Magnetization steps of spins 3/2 on a pentagonal antiprism

All 10 sites have spin s = 3/2. H = Σ J Sᵢ·Sⱼ over 20 bonds:
J = 1 on the path 1–2–…–10, 1–5, 1–6, 1–7, 2–7, 2–8, 3–8, 3–9, 4–9, 4–10, 5–10, 6–10
Bound the lowest energy E(S) of each total spin. With M the total Sᶻ, which M are provably the ground state's in H − hM?

Bounds on E(S) are rounded outwards (lower ones down, upper ones up), and the largest ε is rounded up. Gaps, steps and percentages come from the printed numbers.

The polarized state has E(15) = 20×2.25 = 45. A magnon Σ uᵢS⁻ᵢ lowers this by ε if εuᵢ = Σⱼ J sⱼ(uᵢ − uⱼ). Here Σⱼ J sⱼ is 6 on every site, which leads to ε(ε − 6)(ε − 15/2)⁴(ε² − 12ε + 99/4)² = 0. The largest ε is the top root of ε² − 12ε + 99/4, just under 9.3542 (2-fold). With each spin split into 2s spins 1/2, magnons are bosons whose hard cores and SᶻSᶻ repulsion (J > 0) only raise the energy, so E(15 − k) ≥ 45 − 9.3542k, and ε is the saturation field.

For S = 2, split H − 2.25M into solvable pieces and their symmetry images, whose minima add up to a lower bound. S(A) sums the spins on the sites A, and a ⊗ b → c gives the sizes of two spins and of their sum. M′ is a piece's own M:
  0.25 S₁·S(2,5) is least at 3/2 ⊗ 3 → 3/2: 0.25×(−6) = −1.5 [10 images]
  0.25 S(1,2,7)² − 0.75M′ is least at spin 1/2: 0.25×0.75 − 0.75×(1/2) = −0.1875 [10 images]
Bonds in several pieces get their full J: 0.5 + 2×0.25 = 1 on 1–2; 2×0.5 = 1 on 1–6 (and bonds equivalent by symmetry). The pieces' fields total 3×0.75 = 2.25 on every site. Subtract the squares' s(s+1) terms, 28.125. The sum is −10×1.5 − 10×0.1875 − 28.125 = −45, so at M = S, E(S) ≥ −45 + 2.25S.

A moment bound minimizes ⟨H⟩ requiring only ⟨O†O⟩ ≥ 0 for spin polynomials O of a given degree (at degree 3, scalars and vectors on connected sites), and that S² acts as S(S+1) in the moments used. From degree 2 it also uses two facts about a sector's lowest state: ⟨[H, Sᵢ·Sⱼ×Sₖ]⟩ = 0, and ⟨[O, [H, O]]⟩ ≥ 0 for O = Σ c Sᵢ·Sⱼ. At S = 2 the sizes are 5 (<0.1 s), 76 (0.1 s) and 517 (0.8 s) moments. Certified bounds on E(S), with the pieces retuned for each S:
S | multiplets | magnons ≥ | pieces ≥ | degree 1 ≥ | degree 2 ≥ | degree 3 ≥ | trial ≤
14 | 9 | 35.645 | 35.250 | 23.552 | 35.370 | 35.644 | 35.646
13 | 45 | 26.291 | 25.500 | 14.821 | 26.383 | 26.751 | 26.838
12 | 165 | 16.937 | 15.750 | 6.715 | 18.041 | 18.461 | 18.617
11 | 485 | 7.583 | 7.000 | −0.769 | 10.335 | 10.783 | 10.996
10 | 1197 | −1.771 | −1.250 | −7.628 | 3.267 | 3.718 | 3.982
9 | 2553 | −11.126 | −8.500 | −13.864 | −3.163 | −2.727 | −2.414
8 | 4785 | −20.480 | −15.250 | −19.477 | −8.958 | −8.546 | −8.193
7 | 7965 | −29.834 | −21.000 | −24.466 | −14.124 | −13.732 | −13.348
6 | 11,845 | −39.188 | −26.750 | −28.831 | −18.659 | −18.278 | −17.874
5 | 15,753 | −48.542 | −32.500 | −32.573 | −22.559 | −22.179 | −21.768
4 | 18,657 | −57.897 | −35.750 | −35.691 | −25.815 | −25.425 | −25.025
3 | 19,425 | −67.251 | −38.250 | −38.185 | −28.414 | −28.010 | −27.649
2 | 17,225 | −76.605 | −40.500 | −40.056 | −30.356 | −29.933 | −29.635
1 | 11,925 | −85.959 | −41.250 | −41.303 | −31.642 | −31.193 | −30.980
0 | 4269 | −95.313 | −41.250 | −41.927 | −32.276 | −31.784 | −31.680

Relative to the spectrum's width, about 45 + 31.68 = 76.68, the worst gaps to the trial energies are 83% for magnons (at S = 0), 14% for pieces (at S = 2), 16% for degree 1 (at S = 14), 1.0% for degree 2 (at S = 5) and 0.54% for degree 3 (at S = 5).

M = S is lowest wherever its trial energy − hS is below the lower bound − hS′ of every other spin S′. That proves these steps below saturation:
  M = 0 between h = 0 and −31.193 + 31.68 = 0.487
  M = 1 between h = −30.98 + 31.784 = 0.804 and −29.933 + 30.98 = 1.047
  M = 2 between h = −29.635 + 31.193 = 1.558 and −28.01 + 29.635 = 1.625
  M = 10 between h = 3.982 + 2.727 = 6.709 and 10.783 − 3.982 = 6.801
  M = 11 between h = 10.996 − 3.718 = 7.278 and 18.461 − 10.996 = 7.465
  M = 12 between h = 18.617 − 10.783 = 7.834 and 26.751 − 18.617 = 8.134
  M = 13 between h = 26.838 − 18.461 = 8.377 and 35.645 − 26.838 = 8.807
  M = 14 between h = 35.646 − 26.751 = 8.895 and 45 − 35.646 = 9.354
The widest of these, at M = 0, spans 5.2% of the saturation field. The table leaves M = 3, 4, 5, 6, 7, 8 and 9 undecided.